BC¹⁰⁺ at a bond length of 2.5, lowest π state: finding a lower bound with a short, complete proof

An electron moves around two fixed nuclei on the z axis: A, of charge 6, at z = −1.25, and B, of charge 5, at z = 1.25. Its distances are a from A and b from B. E is the lowest level with angular momentum 1 about the z axis. In atomic units, without the constant Coulomb energy between A and B,
  H = −∇²/2 + V, with V = −6/a − 5/b.
A large variational calculation gives a computed E, which guides the searches but is not used in the proofs. The task is to prove a lower bound without a basis set, and to find an upper bound.

The configurations are |a − b| ≤ 2.5 ≤ a + b. Let c = (a² + b² − 6.25)/(2ab), the cosine of the angle between the directions to A and B. The lowest state is unique and has no nodes beyond those that its symmetry forces, so it is χ times a function of a and b, where χ = x + iy. As ∇²χ = 0, ∇²(χf) = χΔf, where Δf = ∇²f + 2∇χ·∇f/χ. Then
  |∇a|² = 1, |∇b|² = 1, ∇a·∇b = c, Δa = 4/a, Δb = 4/b.

The local energy of φ = χ exp(−S) is
  W = Hφ/φ = V + ΔS/2 − |∇S|²/2.
For any state ψ of this form, integration by parts gives ⟨ψ|H − W|ψ⟩ = ∫|∇ψ − ψ∇φ/φ|²/2 ≥ 0, so E ≥ inf W (Barta's inequality). Here S must be finite inside the region. It may have cusps, but no kink across a surface, which would add a delta function to W. To be checked by hand, the proof must be short, so allow at most 25 terms in the numerator of W minus a constant, as one fraction in a and b. Limits are for ε → 0⁺. Proved bounds are rounded outwards, the window comes from the printed bounds, and its percentage is rounded up.

A beam search adds simple terms to S one at a time, within that limit, with constants sized from the variational calculation. At each step it keeps up to three forms of S, judged by their gap to the computed E and the length of the numerator, and in all it tries about 25. The steps below retrace the winning form, and show in hindsight that all but the last fall short of the final bound. Each new term is compared with others that are picked afterwards, from those that do clearly worse, or from the best few of those that are too long for the search.

Start with S = αa + βb, for which
  W = 2(α − 3)/a + (2β − 5)/b − α²/2 − β²/2 − αβc.
A search over simple configurations finds a few that bound inf W from above.
  At a = ε, b = 2.5 + ε (at A), εW tends to C₁ = 2α − 6, which must not be negative.
  At a = 3, b = 0.5 (on the axis, on the side of B), W is W₁ = −α²/2 − αβ − β²/2 + 2α/3 + 4β − 12.
So inf W ≤ W₁ + 5C₁/3 = −α²/2 − αβ − β²/2 + 4α + 4β − 22 = −14 − (α + β − 4)²/2. Whatever the coefficients, that is at most −14.

Some candidates for a term γf, with all the coefficients optimized (computed):
  f | terms in the numerator | best γ | inf W
  ln(2 + ab) | 20 | 3.5 | −7.8
  ln(4.5 + a − b) | 15 | 8.2 | −7.5
  ln(2 + a²) | 18 | no gain (meaning under about 1% of what is left to gain)
  ln(3 + a² + b²) | 28 | no gain
  1/(a + b) | 28 | no gain
The winning form has f = ln(4.5 + a − b), for which Δf = 4/(a(4.5 + a − b)) − 4/(b(4.5 + a − b)) + 2(c − 1)/(4.5 + a − b)², so that S = αa + βb + γ ln(4.5 + a − b).
The optimum has α ≈ −0.162, β ≈ 3.69 and γ ≈ 8.17. To leave room to round the coefficients, aim for E ≥ −7.6. No short proof of that is found, so settle for E ≥ −8. The best bound proved along the way is E ≥ −7.6, with S = −a/5 + 19b/5 + 41 ln(4.5 + a − b)/5, but its proof is not short enough to check by hand.

Round the coefficients to fractions one at a time, optimizing the rest again. Repeat with larger denominators, and keep the shortest proof found. With S = −a/2 + 4b + 17 ln(4.5 + a − b)/2,
  ∂S/∂a = 17/(2(4.5 + a − b)) − 1/2 = (25 − 2a + 2b)/(2(9 + 2a − 2b))
  ∂S/∂b = 4 − 17/(2(4.5 + a − b)) = (19 + 8a − 8b)/(9 + 2a − 2b)
  ΔS = −2/a + 16/b + 34/(a(4.5 + a − b)) − 34/(b(4.5 + a − b)) + 17(c − 1)/(4.5 + a − b)²
Multiply W + 8 by D = 16ab(9 + 2a − 2b)², which is positive, one part at a time:
  D(V + 8) = −6480a − 7776b − 2880a² + 9792ab + 3456b² − 320a³ + 4864a²b − 4160ab² − 384b³ + 512a³b − 1024a²b² + 512ab³
  DΔS/2 = −1700 + 5472a + 3600b + 3792a² − 3552ab − 240b² + 512a³ − 1088a²b + 640ab² − 64b³
  D|∇S|²/2 = 2ab(25 − 2a + 2b)² + (19 + 8a − 8b)(25 − 2a + 2b)(−25 + 4a² + 4b²) + 8ab(19 + 8a − 8b)²
    = −11875 − 4050a + 4050b + 2300a² + 3338ab + 2300b² + 648a³ + 1584a²b − 1584ab² − 648b³ − 64a⁴ + 648a³b − 1168a²b² + 648ab³ − 64b⁴
  N = D(W + 8) = 10175 + 3042a − 8226b − 1388a² + 2902ab + 916b² − 456a³ + 2192a²b − 1936ab² + 200b³ + 64a⁴ − 136a³b + 144a²b² − 136ab³ + 64b⁴
Put a = 5v/2 + w and b = 5/2 − 5v/2 + w, with 0 ≤ v ≤ 1 and w ≥ 0. Then
  N = 960 − 20080v + 176w + 119600v² + 880vw + 480w² − 117250v³ + 1100v²w + 2400vw² + 21250v⁴ + 3000v²w²
Rounding each coefficient down gives N ≥ 4Q, where
  Q = 240 − 5025v + 44w + 29750v² + 220vw + 120w² − 29500v³ + 275v²w + 600vw² + 5300v⁴ + 750v²w²
    = 190(1 − 10v)²(1 − v) + 49(1 − 10v)²(1 − v)² + 1 + 43v + 44w + 41v² + 220vw + 120w² + 280v³ + 275v²w + 600vw² + 400v⁴ + 750v²w²
In the final forms, every term is a product of squares and of factors that are nonnegative in the allowed ranges, so W ≥ −8 everywhere, and E ≥ −8.

For an upper bound, try ψ = χP exp(−S), with S = α(a + b) and P a polynomial. With the parameters optimized (computed), a constant polynomial gives −5.54.
For one more term in it, 13 candidates are tried. The best, and a few of those that do clearly worse, would give:
  (a − b)²: −6.01
  b⁴: −6.28
  (a − b)⁴: −6.01
Keep b⁴.
The other 12 are tried for the next term, and are listed in the same way:
  b: −6.32
  b³: −6.37
  ab: −6.30
  a³: −6.29
  (a − b)³: −6.29
Keep b³.

Take S = 5(a + b)/2 and P = 3 + 2b⁴ − 3b³. By the variational principle E ≤ ⟨WP² + |∇P|²/2⟩/⟨P²⟩, where ⟨X⟩ is the mean of X with weight |χ|² exp(−2S). Here
  W = V + ΔS/2 − |∇S|²/2 = −1/a − 25(1 + c)/4
  P² = 9 − 18b³ + 12b⁴ + 9b⁶ − 12b⁷ + 4b⁸
  |∇P|²/2 = 81b⁴/2 − 72b⁵ + 32b⁶
Put a = 1.25(λ + μ) and b = 1.25(λ − μ). The volume element times |χ|² is proportional to (1 − μ²)(λ² − 1)(λ² − μ²), with μ from −1 to 1 and λ from 1 to ∞. Every integrand is then a polynomial times exp(−kλ), and the integrals Aₙ of λⁿ exp(−kλ) obey Aₙ = A₀ + nAₙ₋₁/k.
With the exact means, ⟨P²⟩ ≈ 145.7 and ⟨WP² + |∇P|²/2⟩ ≈ −927.2, which proves E ≤ −6.36.

Together, −8 ≤ E ≤ −6.36, a window of 1.64. The continuum for this symmetry starts at 0, so the state is bound, and the window is at most 26% of its binding energy.